A donor near a hard surface in a strong magnetic field

A unit charge sits at the origin, and the electron is kept to −1 < z by a hard wall, with no image forces. In effective atomic units the nonrelativistic electron has H = ½(p + A)² − 5000 − 1/r, with A = 5000(−y, x, 0), so B = 10000, and the lowest Landau level is at 0. In the 3D continuum, enclose E, the lowest level with L_z = −1.

Bounds, including those on constants and percentages, are rounded outwards (lower ones down, upper ones up), as are the least and greatest depths; even an exact value may get a small safety margin. Gaps and percentages come from the printed numbers.

The Landau level n costs 10000n. Let Vₙ(z) be the attraction's element between levels 0 and n. A unit charge at the origin has V₀ = √5000·[(1 − 2ζ²)g + 2ζ]/2, with ζ = √5000·|z| and g = √π exp(ζ²) erfc ζ. That peaks at ½√(5000π) ≤ 62.7, where (Vₙ/V₀)² = 1/8, 3/64 and 25/1024 for n = 1, 2, 3, and falls as 1/|z| − 0.0002/|z|³. On n ≥ 1, a computed matrix norm gives 1/r ≤ 0.73n√B, so the attraction uses at most 0.73/√10000 ≤ 0.0074 of those levels' cost. Completing the square on them puts E between the lowest levels of the 1D wells V₀ and
  W = V₀ + Y/0.9926,  Y = Σ Vₙχₙ over all n ≥ 1.
Freezing z gives χₙ = Vₙ/(10000n), and Schur's test allows the smoothed χₙ = (10000n + ½p_z²)⁻¹Vₙ, taken on the whole line. The table's Y is summed from unrounded Vₙ.
z | axial attraction | V₀ | V₁ | V₂ | frozen Y | smoothed Y
0 | ∞ | 62.7 | 22.2 | 14 | 0.066 | 0.048
0.005 | 200 | 57.9 | 17.8 | 9.7 | 0.039 | 0.033
0.01 | 100 | 50.0 | 12.2 | 5.4 | 0.017 | 0.017
0.02 | 50.0 | 36.8 | 5.45 | 1.6 | 0.0031 | 0.0038
0.04 | 25.0 | 22.5 | 1.43 | 0.20 | 2.1e-4 | 2.6e-4
0.1 | 10.0 | 9.81 | 0.130 | 0.0043 | 1.7e-6 | 1.8e-6
0.4 | 2.50 | 2.50 | 0.00220 | 5.0e-6 | 4.8e-10 | 4.8e-10

The nodes of u″ = −q²u, q² = 2(depth + ε), count the levels below ε. Take ε = −14.4 with the frozen W's greatest depth in each step, and ε = −7.6 with V₀'s least. Start from u(−1) = 0, and carry q and u′/u unrounded.
z | greatest | q | final u′/u | least | q | final u′/u
−1 to −0.19 | 5.25 | 4.28i | 4.29 | 0.999 | 3.63i | 3.65
−0.19 to −0.11 | 8.96 | 3.30i | 3.85 | 5.22 | 2.18i | 3.13
−0.11 to −0.07 | 13.8 | 1.10i | 3.38 | 8.92 | 1.62 | 2.68
−0.07 to −0.04 | 22.6 | 4.05 | 2.62 | 13.7 | 3.49 | 2.14
−0.04 to −0.03 | 28.3 | 5.27 | 2.28 | 22.5 | 5.46 | 1.81
−0.03 to −0.016 | 41.5 | 7.36 | 1.47 | 28.1 | 6.40 | 1.20
−0.016 to −0.006 | 56.4 | 9.17 | 0.618 | 41.4 | 8.22 | 0.517
−0.006 to 0.006 | 62.8 | 9.84 | −0.545 | 56.3 | 9.87 | −0.653
0.006 to 0.016 | 56.4 | 9.17 | −1.40 | 41.4 | 8.22 | −1.34
0.016 to 0.03 | 41.5 | 7.36 | −2.20 | 28.1 | 6.40 | −1.95
0.03 to 0.04 | 28.3 | 5.27 | −2.53 | 22.5 | 5.46 | −2.30
0.04 to 0.07 | 22.6 | 4.05 | −3.28 | 13.7 | 3.49 | −2.86
0.07 to 0.11 | 13.8 | 1.10i | −3.72 | 8.92 | 1.62 | −3.35
0.11 to 0.2 | 8.96 | 3.30i | −4.10 | 4.96 | 2.30i | −4.10
Beyond 0.2 the depths 4.99 and 0 add a node if u′/u < −4.34 and −3.90. With 0 and 1 nodes, −14.4 ≤ E ≤ −7.6.

With fine steps, and χ₁ to χ_N smoothed and used in the trial f(z)(|0⟩ + Σχₙ|n⟩):
N | lower | upper | gap/binding | seconds
0 | −10.9117 | −10.9077 | 0.037% | 0.4
1 | −10.9115 | −10.9099 | 0.015% | 0.3
3 | −10.91136 | −10.91036 | 0.0092% | 0.3
10 | −10.91135 | −10.91043 | 0.0084% | 0.4
40 | −10.91135 | −10.91043 | 0.0084% | 0.3
Relative gaps use the electron's binding energy at the best upper bound, 10.91043. The adiabatic approximation, which keeps V₀ alone, has its level between −10.90863 and −10.90777. So the fine steps account for a gap of at most 0.0079%, and that approximation misses between 0.016% and 0.033% of the binding.

The adiabatic state has ⟨V₀⟩ ≈ 16.1, ⟨z⟩ ≈ 9.6e-4 and √⟨z²⟩ ≈ 0.180 (uncertified), and rms distance from the axis √(4/10000) ≈ 0.0200.

Varying B:
B | lower | upper
10000 | −10.91135 | −10.91043
30000 | −14.4509 | −14.4495
70000 | −17.6902 | −17.6885
150000 | −21.0078 | −21.0058
300000 | −24.3722 | −24.3698